A one-dimensional cluster A₂BC with contact forces

The real line holds two bosons A of mass 1, one particle B of mass 4 and one particle C of mass 1. H = Σpᵢ²/2mᵢ + Σgᵢⱼδ(xᵢ − xⱼ) over six pairs (ħ = 1), where g(AA) = 2, g(AB) = −2, g(AC) = −1 and g(BC) = −1. Is A₂BC stable, and where is the bottom E of its spectrum?

Decimal bounds, including those on the margin of stability, are rounded outwards (lower ones down, upper ones up). Percentages come from the printed bounds.

A pair of reduced mass μ has the cusp exp(−κ|x|), with κ = −μg: κ(AA) = −2 × 1/2 = −1, κ(AB) = 2 × 4/5 = 8/5, κ(AC) = 1 × 1/2 = 1/2 and κ(BC) = 1 × 4/5 = 4/5. So AB is bound at −½ × 8/5 × 2 = −8/5, AC is bound at −½ × 1/2 × 1 = −1/4 and BC is bound at −½ × 4/5 × 1 = −2/5.

Hall–Post: the internal kinetic energy is the sum of the pairs' relative ones with weights (mᵢ + mⱼ)/7, and each weight divides that pair's energy. Dropping the AA repulsion leaves E ≥ −2 × (8/5)/(5/7) − 2 × (1/4)/(2/7) − (2/5)/(5/7) = −679/100 = −6.7900.

Barta: E is at least the least Hψ/ψ of any positive ψ. The product ψ of the six cusps cancels every δ, and decays in each gap at the rate a = Σκ of the pairs spanning it. With vᵢ = −∂ᵢ ln ψ/mᵢ, the six orderings up to reflection have
ordering | a | v | Hψ/ψ = −Σ½mv² | probability
AABC | 11/10, 21/5, 9/5 | −11/10, −31/10, 3/5, 9/5 | −121/200 − 961/200 − 18/25 − 81/50 = −31/4 | 0.1126
AACB | 11/10, 21/5, 4 | −11/10, −31/10, 1/5, 1 | −121/200 − 961/200 − 1/50 − 2 = −743/100 | 0.0507
ABAC | 11/10, 19/10, 9/5 | −11/10, −1/5, 1/10, 9/5 | −121/200 − 2/25 − 1/200 − 81/50 = −231/100 | 0.2489
ABCA | 11/10, 19/10, 11/10 | −11/10, −1/5, 4/5, 11/10 | −121/200 − 2/25 − 8/25 − 121/200 = −161/100 | 0.4073
ACAB | 11/10, 19/10, 4 | −11/10, −4/5, −21/10, 1 | −121/200 − 8/25 − 441/200 − 2 = −513/100 | 0.1120
BAAC | 4, 19/10, 9/5 | −1, 21/10, 1/10, 9/5 | −2 − 441/200 − 1/200 − 81/50 = −583/100 | 0.0685
The least value, in AABC, proves E ≥ −31/4 = −7.7500. The probabilities go as 1/Πa, and averaging with their unrounded values gives E ≤ −3.4537.

The v need not be a gradient. Squaring ∂ᵢ + mᵢvᵢ proves E ≥ −max Σ½mv² whenever the separation speeds of two neighbours, before and after their exchange, add up to at least −2g: −4 for AA, 4 for AB, 2 for AC and 2 for BC. The optimum rounds to this, with v reversed and negated in mirror images.
ordering | v | Σ½mv²
AABC | −0.37, −2.37, 0.33, 1.39 | 4.06075
AACB | −0.39, −2.39, −0.2, 0.74 | 4.0473
ABAC | −1.7, −0.32, 0.98, 1.97 | 4.07045
ABCA | −1.98, −0.17, 0.83, 1.84 | 4.05525
ACAB | −1.41, −1.07, −1.26, 0.93 | 4.0901
BAAC | −0.79, 1.83, −0.17, 1.49 | 4.04715
In AABC, for instance, AA has 2 × (−2) = −4, AB has 2.7 + 1.3 = 4 with ABAC and BC has 1.06 + 0.94 = 2 with AACB. Hence E ≥ −4.0901.

For an upper bound, let the rate in a gap depend freely on the two groups that it separates: a = 1.5 for A–ABC, 3.8 for B–A₂C, 1.7 for C–A₂B, 3.8 for A₂–BC and 2.3 for AB–AC.
ordering | probability, rounded to sum to 1 | v | Σ½mv² | contacts Σga
AABC | 0.1571 | −1.5, −2.3, 0.525, 1.7 | 5.766 | 3 − 7.6 − 1.7 = −6.3
AACB | 0.0703 | −1.5, −2.3, 0, 0.95 | 5.575 | 3 − 3.8 − 3.8 = −4.6
ABAC | 0.2596 | −1.5, −0.2, 0.6, 1.7 | 2.830 | −3 − 4.6 − 1.7 = −9.3
ABCA | 0.2943 | −1.5, −0.2, 0.8, 1.5 | 2.650 | −3 − 2.3 − 1.5 = −6.8
ACAB | 0.1162 | −1.5, −0.8, −1.5, 0.95 | 4.375 | −1.5 − 2.3 − 7.6 = −11.4
BAAC | 0.1025 | −0.95, 1.5, 0.6, 1.7 | 4.555 | −7.6 + 4.6 − 1.7 = −4.7
The unrounded entries give E ≤ −3.7472, and sums of 3, 8 and 24 such functions, with identical particles told apart and then symmetrized, give −3.7723, −3.8410 and −3.8522 (1.4 s).

Against E ≤ −3.8522, relative gaps are 76% for Hall–Post, 101% for Barta and 5.4% for the unrounded v, whose bound is −4.0621 (20 ms). Dropping the AA repulsion lowers that to −5.299. Uncertified, the optimum's multipliers (and the trial state) give probability 0.225 (0.270) to ABCA, 0.210 (0.244) to ABAC and 0.227 (0.179) to AABC, the trial state's three likeliest orderings, while ⟨δ⟩ is 0.27 (0.49) for AA, 1.42 (1.42) for AB, 0.88 (0.88) for AC and 1.23 (1.24) for BC.

The same bound on the fragments gives thresholds of at least −2.7666 for A + ABC, at least −2.4016 for C + A₂B, −37/20 for AB + AC, at least −0.4445 for B + A₂C and −2/5 for A₂ + BC. So A₂BC is stable, by at least 1.0856, or about 28% of |E|.